Klein–Gordon levels of a kaon bound to a uniformly charged Cr nucleus, from both sides

In the continuum in three dimensions (ħ = c = 1, unit mass), (E − V)²ψ = (1 − ∇²)ψ with V = −0.175(3 − r²/121)/22 for r < 11 and −0.175/r beyond. This models a fixed nucleus with Z = 24, with rounded parameters and no other forces, and mc² is taken as 493.7 MeV. Bound the lowest positive E for ℓ = 0, ℓ = 1 and ℓ = 2. Errors are relative to the binding energy 1 − E.

Bounds are rounded outwards (lower ones down, upper ones up). Errors come from the printed numbers.

In each sector, and for any φ(r), completing a square gives 1 − ∇² ≥ M = 1 + φ′ + (2ℓ + 2)φ/r − φ². A solution needs (E − V)² ≥ M somewhere, and V ≤ 0, so E ≥ inf L with L = V + √M. From above, a trial energy E < 1 is at or above the level once ⟨(E − V)²⟩ ≥ 1 + ⟨p²⟩ in some state, so any reduced radial function u gives E ≤ ⟨V⟩ + √(1 + ⟨p²⟩ − ⟨V²⟩ + ⟨V⟩²). From a simple start, and with coefficients from convex optimization, each step adds the term that does best and can be rounded and proved in interval arithmetic, with near ties going to the shorter formula. A few of the others, picked by rank, are compared with it, using unrounded and uncertified optima. The tables give L at a few radii, the lower bound's error, and the time to round and prove it. Errors are measured from the middle of a validated node count's interval.

Take ℓ = 0. As V ≥ −0.175/r, N = ½ + √(0.25 − 0.030625) ≈ 0.968375 gives E ≥ N/√(N² + 0.030625) ≥ 0.98406 (74%).
1. With φ = 0.1, M = 0.2/r + 0.99 and L ≥ 0.98755, tightest at r ≈ 9.1.
2. Adding r/(400 + r²) removes 86% of the error. That gain would be 90% as large with r e^(−0.05r) and 34% with 1/(2 + r). The constant drops out. With φ = 4.6r/(400 + r²), M = 1 + 13.8/(400 + r²) − 30.36r²/(400 + r²)² and L ≥ 0.99038, tightest at r ≈ 9.8 and 20.
A node count gives 0.99082218 < E < 0.99082219.
step | L(3) | L(7.2) | L(13) | L(21) | L(40) | error | time
1 | 1.00467 | 0.98839 | 0.98923 | 0.99143 | 0.99312 | 36% | 20 ms
2 | 0.99265 | 0.99090 | 0.99073 | 0.99041 | 0.99300 | 4.8% | 50 ms
u = r e^(−0.095r) has ⟨p²⟩ = 0.009025, ⟨V⟩ ≈ −0.013315 and ⟨V²⟩ ≈ 0.000209, so the root is about 1.004487 and E ≤ 0.99118 (3.9%). u = r e^(−0.128√(r² + 100)) has ⟨p²⟩ ≈ 0.00970562, ⟨V⟩ ≈ −0.01399709 and ⟨V²⟩ ≈ 0.00022324, so the root is about 1.00482750 and E ≤ 0.9908305 (0.091%). The Schrödinger level, near 0.9908472 with its rest mass, is too high by about 0.27%.

Take ℓ = 1. As V ≥ −0.175/r, N = ½ + √(2.25 − 0.030625) ≈ 1.98976 gives E ≥ N/√(N² + 0.030625) ≥ 0.99615 (3.0%).
1. With φ = 0.0879, M = 0.3516/r + 0.99227359 and L ≥ 0.99612, tightest at r ≈ 11 and ∞.
2. Adding r/(100 + r²) removes 21% of the error. That gain would be 95% as large with r/(5 + r). With φ = 0.0875 + 0.013r/(100 + r²), M = 0.35/r + 0.99234375 + 0.065/(100 + r²) − 0.002275r/(100 + r²) − 0.026169r²/(100 + r²)² and L ≥ 0.99615, tightest at r ≈ 31.
3. Adding e^(−0.05r) removes 47% of the error. That gain would be 67% as large with r/(10 + r). With φ = 0.073 + 0.98r/(100 + r²) − 0.072e^(−0.05r), M = 0.292/r + 0.994671 − 0.288e^(−0.05r)/r + 0.014112e^(−0.05r) − 0.005184e^(−0.1r) + 4.9/(100 + r²) − 0.14308r/(100 + r²) + 0.14112r e^(−0.05r)/(100 + r²) − 2.9204r²/(100 + r²)² and L ≥ 0.996202, tightest at r ≈ 11 and 25.
A node count gives 0.99626110 < E < 0.99626111.
step | L(8) | L(17) | L(28) | L(43) | L(70) | error | time
1 | 0.99829 | 0.99616 | 0.99616 | 0.99616 | 0.99615 | 3.8% | 20 ms
2 | 0.99834 | 0.99616 | 0.99616 | 0.99616 | 0.99616 | 3.0% | 80 ms
3 | 0.997562 | 0.996231 | 0.996203 | 0.996207 | 0.996301 | 1.6% | 0.1 s
u = r² e^(−0.083r) has ⟨p²⟩ = 0.006889, ⟨V⟩ ≈ −0.0071579 and ⟨V²⟩ ≈ 0.0000644, so the root is about 1.0034320 and E ≤ 0.996275 (0.37%). u = r² e^(−0.0863√(r² + 36)) has ⟨p²⟩ ≈ 0.00694788, ⟨V⟩ ≈ −0.00719922 and ⟨V²⟩ ≈ 0.00006439, so the root is about 1.00346167 and E ≤ 0.9962625 (0.037%).

Take ℓ = 2. As V ≥ −0.175/r, N = ½ + √(6.25 − 0.030625) ≈ 2.993867 gives E ≥ N/√(N² + 0.030625) ≥ 0.99829599 (0.026%).
1. With φ = 0.0587, M = 0.3522/r + 0.99655431 and L ≥ 0.998275, tightest at r ≈ 11 and ∞.
2. Adding r/(4 + r²) removes 98% of the error. That gain would be 99.6% as large with r/(2 + r). With φ = 0.058352 + 0.0063r/(4 + r²), M = 0.350112/r + 0.996595044096 + 0.0441/(4 + r²) − 0.0007352352r/(4 + r²) − 0.01263969r²/(4 + r²)² and L ≥ 0.99829596, tightest at r ≈ 65.
A node count gives 0.9982964245 < E < 0.9982964246.
step | L(20) | L(37) | L(57) | L(83) | L(100) | error | time
1 | 0.998307 | 0.998302 | 0.998296 | 0.998290 | 0.998288 | 1.3% | 20 ms
2 | 0.99829639 | 0.99829602 | 0.99829597 | 0.99829597 | 0.99829598 | 0.027% | 0.1 s
u = r³ e^(−0.058r) has ⟨p²⟩ = 0.003364, ⟨V⟩ ≈ −0.003382918 and ⟨V²⟩ ≈ 0.000013717, so the root is about 1.001679453 and E ≤ 0.99829654 (0.0068%). u = r^3.01 e^(−0.0586r) has ⟨p²⟩ ≈ 0.0034111884, ⟨V⟩ ≈ −0.0034065520 and ⟨V²⟩ ≈ 0.0000138999, so the root is about 1.0017029964 and E ≤ 0.998296445 (0.0012%).

Without the node counts, the best bounds above put the steps from one of these levels to the next between 2.65 and 2.91 MeV, and between 1.003 and 1.035 MeV.